Replacing an exponential by a rational function for an exponential well in two dimensions

(a) A particle in two dimensions has H = −∇² + V with V = r − 20e^(−r) (ħ²/2m = 1). E₀ is its lowest energy. Enclose E₀ using only rational arithmetic for the lower bound.
(b) As in (a), with V = 2r − 20e^(−r).

Bounds are rounded outwards (lower ones down, upper ones up). Gaps and percentages come from the rounded numbers as printed.

(a) The ground state has no node, so work among radial states. Here ∇²ψ = ψ″ + ψ′/r, with weight r.

For real W(r), integrating ‖ψ′ + Wψ‖² by parts gives H = A†A + U, with A = d/dr + W and U = V + div W − W², where div W = W′ + W/r (it is enough to treat ψ that vanish near r = 0). As A†A ≥ 0, E₀ ≥ inf U, and a number lies under U if the difference can be written with no negative term. Cutting the series of e^r makes the well deeper, so V may be replaced by a rational function under it.

With V ≥ r − 20/(1 + r) and W = (16r + 1)/(4(r + 1)),
  div W − W² = −(256r³ − 32r² − 127r − 4)/(16r(r + 1)²)
  r(r + 1)²(U + 21/2) = r⁴ − 7r³/2 + 4r² − 25r/16 + 1/4 = (r − 3/2)²[(r − 1/3)² + 13r/108] + 5r³/108 ≥ 0
so E₀ ≥ −21/2 = −10.5.

With V ≥ r − 20/(1 + r + r²/2) and W = 32r/(3(r² + 2r + 2)),
  div W − W² = −64(16r² − 3r − 6)/(9(r² + 2r + 2)²)
  (r² + 2r + 2)²(U + 19/2) = r⁵ + 27r⁴/2 + 46r³ − 628r²/9 + 64r/3 + 2/3 = (r − 3/5)²(r³ + 147r²/10 + 1582r/25 + 412/1125) + (1/2)(r − 126/125)² + 1256/46875 ≥ 0
so E₀ ≥ −19/2 = −9.5.

Upper bound. With the true V, ψ = e^(−ar) has ⟨H⟩ = a² + 1/a − 20(2a/(2a + 1))², least near a = 1.73. For a = 5/3, E₀ ≤ 25/9 + 3/5 − 20(10/13)² = −64312/7605 < −8.45.

So −9.50 ≤ E₀ ≤ −8.45, a gap of 35% of the kinetic energy (2.97). Numerically (uncertified) E₀ ≈ −8.980. On the same scale the lower bounds −10.50 and −9.50 miss it by 51% and 18%, and the upper by 18%.

(b) With V ≥ 2r − 20/(1 + r) and W = (17r + 1)/(4(r + 1)),
  div W − W² = −(289r³ − 34r² − 135r − 4)/(16r(r + 1)²)
  r(r + 1)²(U + 159/16) = 2r⁴ − 33r³/8 + 4r² − 13r/8 + 1/4 = (r − 1/2)²[2(r − 5/8)² + 7/32] + 3r³/8 ≥ 0
so E₀ ≥ −159/16 > −9.94.

With V ≥ 2r − 20/(1 + r + r²/2) and W = (98r + 3)/(20(r + 1)),
  div W − W² = −(9604r³ − 1372r² − 3911r − 60)/(400r(r + 1)²)
  r(r + 1)²(r² + 2r + 2)(U + 223/25) = 2r⁶ − 709r⁵/100 + 509r⁴/100 + 1223r³/400 + 817r²/200 − 461r/200 + 3/10 = (r − 2)²[(r − 1/4)²(2r² + 191r/100 + 12117/10400) + (54/325)(r − 11/96)²] + 183r⁴/800 + 1539r³/800 ≥ 0
so E₀ ≥ −223/25 = −8.92.

Upper bound. With the true V, ψ = e^(−ar) has ⟨H⟩ = a² + 2/a − 20(2a/(2a + 1))², least near a = 1.80. For a = 2, E₀ ≤ 4 + 1 − 20(4/5)² = −39/5 = −7.8.

So −8.92 ≤ E₀ ≤ −7.80, a gap of 35% of the kinetic energy (3.18). Numerically (uncertified) E₀ ≈ −8.476. On the same scale the lower bounds −9.94 and −8.92 miss it by 46% and 14%, and the upper by 21%.